Four protons and five neutrons in the 0g9/2 shell with a repulsion in J = 9 pairs alone: bounds on the lowest I = 43/2, T = 1/2 level

Four protons and five neutrons occupy one j = 9/2 orbit, a finite basis of 20 states. In MeV,
H = n₉,
where n_J counts the pairs of angular momentum J = 0, …, 9 (isospin 1 for even J, 0 for odd). The lowest level thus has as few J = 9 pairs as its quantum numbers permit. Bound E, the lowest of the four levels with total spin I = 43/2 and isospin T = 1/2.

Bounds are rounded outwards (lower ones down, upper ones up), and the certificate's collected terms down. Gaps and percentages come from the printed numbers.

⟨H⟩ depends only on the mean n_J ≥ 0, so minimizing it under any conditions that every state obeys bounds E from below. There are 9·8/2 = 36 pairs, so E ≥ 36·0 = 0. Written as a sum over pairs, T² fixes Y = n₀ + n₂ + n₄ + n₆ + n₈ at T(T + 1)/2 + 3·9·7/8 = 24. Likewise I² fixes X = 2 n₁ + 6 n₂ + 12 n₃ + 20 n₄ + 30 n₅ + 42 n₆ + 56 n₇ + 72 n₈ + 90 n₉ at I(I + 1) + 9·7·j(j + 1) = 1935/4 + 6237/4 = 2043. These sum rules still give 0.00, at n₆ = 119/10, n₇ = 12 and n₈ = 121/10.

The square of the rank-k multipole operator (k = 2, …, 9) can't be negative. Recoupled into pairs, it is G_k = 9 + 2 Σ R_k(J) n_J ≥ 0, with R_k(J) = −10(−1)^J{9/2 9/2 J; 9/2 9/2 k} (a 6j symbol). The isovector one (k ≥ 1) is G′_k = 27 + 2 (Σ_(J even) − 3 Σ_(J odd)) R_k(J) n_J ≥ 0. The SO(5) quasi-spin Casimir gives n₀ = [(9 − v)(17 − v)/4 + t(t + 1) − 3/4]/10 at seniority v and reduced isospin t. State counting allows (v, t) = (7, 1/2) and (9, 1/2), with n₀ = 1/2 and 0, so n₀ ≤ 1/2.

Of these 18 inequalities the minimum violates four. Each step imposes the violated one that raises the bound most. Only the closest runners-up are named, and bounds come from the unrounded minima.
1. G₃ = 9 − (6006 n₀ + 4550 n₁ + 2093 n₂ − 555 n₃ − 2429 n₄ − 2709 n₅ − 1120 n₆ + 1568 n₇ + 2940 n₈ − 1764 n₉)/3003 is −4.67 there. Imposing G₃ ≥ 0 gives E ≥ 0.68, at n₅ ≈ 11.31, n₆ ≈ 2.88, n₈ ≈ 21.12 and n₉ ≈ 0.688. In its place, G₂ (which was −19) would give no gain, G′₅ (which was −13) would give no gain and G′₆ (which was −6.0) would give no gain.
2. G₂ = 9 + (66 n₀ + 58 n₁ + 43 n₂ + 23 n₃ + n₄ − 19 n₅ − 32 n₆ − 32 n₇ − 12 n₈ + 36 n₉)/33 is −7.23 there. Imposing G₂ ≥ 0 gives E ≥ 2.24, at n₃ ≈ 1.35, n₄ ≈ 2.99, n₅ ≈ 8.41, n₈ ≈ 21.01 and n₉ ≈ 2.25. In its place, G₅ (which was −11) would give 1.24, G′₃ (which was −24) would give 1.13 and G₄ (which was −7.4) would give 1.02.
3. G₄ = 9 + (2574 n₀ + 1534 n₁ + 39 n₂ − 1041 n₃ − 1051 n₄ − 51 n₅ + 984 n₆ + 664 n₇ − 1116 n₈ + 324 n₉)/1287 is −12.5 there. Imposing G₄ ≥ 0 gives E ≥ 3.39, at n₀ ≈ 1.48, n₄ ≈ 0.237, n₅ ≈ 8.61, n₆ ≈ 4.31, n₈ ≈ 17.97 and n₉ ≈ 3.39. In its place, G′₃ (which was −19) would give 2.85.
4. G₅ = 9 − (858 n₀ + 338 n₁ − 247 n₂ − 387 n₃ − 17 n₄ + 339 n₅ + 104 n₆ − 376 n₇ + 204 n₈ − 36 n₉)/429 is −10.1 there. Imposing G₅ ≥ 0 gives E ≥ 3.72, at n₁ ≈ 0.640, n₃ ≈ 3.04, n₅ = 177/50, n₆ = 7.452, n₇ ≈ 1.06, n₈ ≈ 16.55 and n₉ ≈ 3.73. In its place, G′₃ (which was −21) would give 3.57.
Now all 18 hold. For a certificate, subtract the conditions with rounded multipliers, collect terms, and give all 36 pairs the lowest coefficient:
H ≥ H − 0.1899 G₃ − 0.2546 G₂ − 0.1065 G₄ − 0.0386 G₅ + 0.02016 (Y − 24) − 0.00951 (X − 2043)
≥ 13.6386 − 0.2451 n₀ − 0.2753 n₁ − 0.2618 n₂ − 0.2754 n₃ − 0.2460 n₄ − 0.2753 n₅ − 0.2753 n₆ − 0.2753 n₇ − 0.2754 n₈ − 0.2753 n₉
≥ 13.6386 − 36·0.2754 ≥ 3.72.
Leaving out one group at a time, the linear program falls to 0.83 without the odd-rank G_k and to 1.24 without the even-rank G_k, and can spare seniority or the G′_k.

Trial states in this sector bound E from above. One of greatest G₂, with n_J ≈ 0.35, 0.38, 1.30, 0.98, 2.94, 1.58, 6.47, 3.01, 12.94, 6.05, gives E ≤ 6.06. The best I = 43/2, T = 1/2 vector in 10 determinants (10 ms), with n_J ≈ 0.09, 0.47, 0.78, 1.10, 2.82, 1.93, 6.77, 3.37, 13.55, 5.13, gives E ≤ 5.13. The best vector's excess of 1.41 MeV over 3.72 comes from the certificate's terms (multiplier times value in the unrounded state), led by 0.1899·2.31 for G₃ (31%), 0.2546·1.59 for G₂ (29%), 0.1065·2.95 for G₄ (22%), 0.0386·3.79 for G₅ (10%) and 0.0294·2.82 for n₄ (6%).

For O of the form a†a†a† (T1) or a†a†a (T2), the three-body terms of O†O + OO† ≥ 0 cancel, which leaves 49 matrix conditions on the n_J, of size ≤ 10. Step 4 violates 24, above all T2 at rank 3/2 and isospin 1/2. That one implies 33 n₀ + 8 n₁ − 36 n₂ + 10 n₃ + 89 n₄ + 20 n₅ − 3 n₆ + 36 n₇ − 31 n₈ + 19 n₉ ≥ 0, where step 4 has −320, and this cut alone gives 3.80. With all 49, a minimum (uncertified) has n_J ≈ 0.00, 0.65, 0.60, 1.21, 2.73, 1.92, 6.85, 3.28, 13.81, 4.95.
conditions | E ≥ | gap | time
sum rules | 0.00 | 513% | <1 ms
linear program | 3.72 | 141% | 5 ms
+ T1 | 4.17 | 96% | 30 ms
+ T2 | 4.94 | 19% | 0.1 s
Gaps to the upper bound are shares of the 1 MeV spread of the pair energies. So 4.94 ≤ E ≤ 5.13 MeV, with the lower bound from the T2 row, whose own certificate isn't printed.

Adding ⟨H⟩ ≤ 5.13 and extremizing each n_J encloses its mean in the true lowest state.
J | linear program | + T1, T2
0 | 0.00 to 0.50 | 0.00 to 0.50
1 | 0.00 to 2.12 | 0.00 to 0.89
2 | 0.00 to 3.64 | 0.41 to 1.73
3 | 0.00 to 4.53 | 0.50 to 1.62
4 | 0.00 to 7.38 | 2.47 to 3.59
5 | 0.00 to 4.88 | 1.41 to 2.66
6 | 2.71 to 11.13 | 6.05 to 7.29
7 | 0.73 to 7.51 | 2.98 to 4.28
8 | 11.30 to 16.55 | 13.12 to 13.83
9 | 3.72 to 5.13 | 4.94 to 5.13
An average state of this isospin has n₈ = 136/15, so the lowest one has at least 1.4 times as many J = 8 pairs.